Entropy of the six-colouring problem on the square lattice

The infinite square lattice has a site at each integer (x,y). Bonds join sites that differ by (1,0) or (0,1). Each site has one of the colours a, b, c, d, e, f, and δᵢⱼ is 1 for equal colours and 0 otherwise. The Boltzmann weight has a factor (1 − δᵢⱼ) for each bond. Z sums these weights on a box of N sites with free boundaries. Bound p = lim (ln Z)/N, the entropy per site.

Bounds are rounded outwards (lower ones down, upper ones up). Gaps and percentages come from the printed numbers, unless stated otherwise.

Label sublattices by x + y mod 2, and give the states a, b, c, d, e, f independent probabilities (0, 0, 0, 1/3, 1/3, 1/3) on sublattice 0; (1/3, 1/3, 1/3, 0, 0, 0) on sublattice 1, which breaks no exclusion. No state has an entropy above p, so p ≥ 1.0986.

Order the sites by y, then x, and write the weight as a product of one factor W per site, which depends on that site and on a few earlier ones, its shield. Summing over the last site turns its W into a number R(shield), and so on backwards, so each site multiplies Z by between min R and max R. Moving a positive factor from some sites in one W to their translates in another leaves p unchanged, and can make R more even. Site 0 is the origin, and its shield is the first k of 1, 2, … = (−1,0), (0,−1), (1,−1), (2,−1), (3,−1), (−2,0), (4,−1), (−3,0), (5,−1). Shield states are listed up to permuting the colours. States that break an exclusion within the shield cannot occur, and are left out.

With nothing moved, only the sites that interact with site 0 matter.
W = (1 − δ₀₁)(1 − δ₀₂), so R(aa) = 5, R(ab) = 4.
Hence 4 ≤ e^p ≤ 5, and 1.386 ≤ p ≤ 1.610.

At k = 3, move factors from 1,2 to 0,3.
With the exclusion already obeyed on 2–3, W = (1 − δ₀₁)(1 − δ₀₂) · (5/4)^(δ₀₃ − δ₁₂), so R(aab) = 1 + 4×4/5 = 21/5, R(aba) = 4, R(abc) = 5/4 + 3 = 17/4.
Hence 4 ≤ e^p ≤ 17/4, and 1.386 ≤ p ≤ 1.447.

At k = 4, move factors from 1,2 to 0,3 and 1,3 to 0,4.
With the exclusion already obeyed on 2–3 and 3–4, W = (1 − δ₀₁)(1 − δ₀₂) · (21/17)^(δ₀₃ − δ₁₂) · (17/18)^(δ₀₄ − δ₁₃), so R(aaba) = 1 + 4×17/21 = 89/21, R(aabc) = 1 + 289/378 + 3×17/21 = 1585/378, R(abab) = R(abca) = R(abcb) = 4×18/17 = 72/17, R(abac) = 1 + 3×18/17 = 71/17, R(abcd) = 21/17 + 17/18 + 2 = 1279/306.
Hence 71/17 ≤ e^p ≤ 89/21, and 1.429 ≤ p ≤ 1.445.

Next, arbitrary moved factors are optimized for each side separately, the lower one by a local search. The upper bound is then the Markov entropy decomposition, which replaces the entropy per site by that of a site given its shield. Gaps are relative to Δ ≈ 1.44, the midpoint of the best bounds.
k | shield states | p ≥ | p ≤ | gap/Δ | time
2 | 2 | 1.386 | 1.610 | 16% | 0.06 s
3 | 3 | 1.386 | 1.444 | 4.0% | 0.06 s
4 | 7 | 1.430 | 1.444 | 0.97% | 0.07 s
5 | 20 | 1.430 | 1.444 | 0.97% | 0.07 s
6 | 67 | 1.4331 | 1.4362 | 0.22% | 0.1 s
7 | 254 | 1.4332 | 1.4361 | 0.20% | 0.1 s
8 | 1,057 | 1.43486 | 1.43554 | 0.047% | 0.4 s
9 | 4,700 | 1.43490 | 1.43551 | 0.042% | 3 s

Adding (2,−1) at k = 4 divides the gap by 4.1, while adding (3,−1) at k = 5 doesn't change it to the digits shown. The Bethe approximation, 1.4271, lies 0.54% of Δ below the best lower bound. At k = 7, the upper bound is 1.610 with nothing moved, no better with one-site factors, 1.4372 with pairs, 1.4363 with triples and 1.4361 with four-site factors, as with all factors. Leaving one site that doesn't interact with site 0 out of the k = 7 shield raises the unrounded upper bound by these shares of Δ: (1,−1) 9.8%, (2,−1) 0.53%, (3,−1) 0.53%, (−2,0) 0.53%, (4,−1) 0.0080%.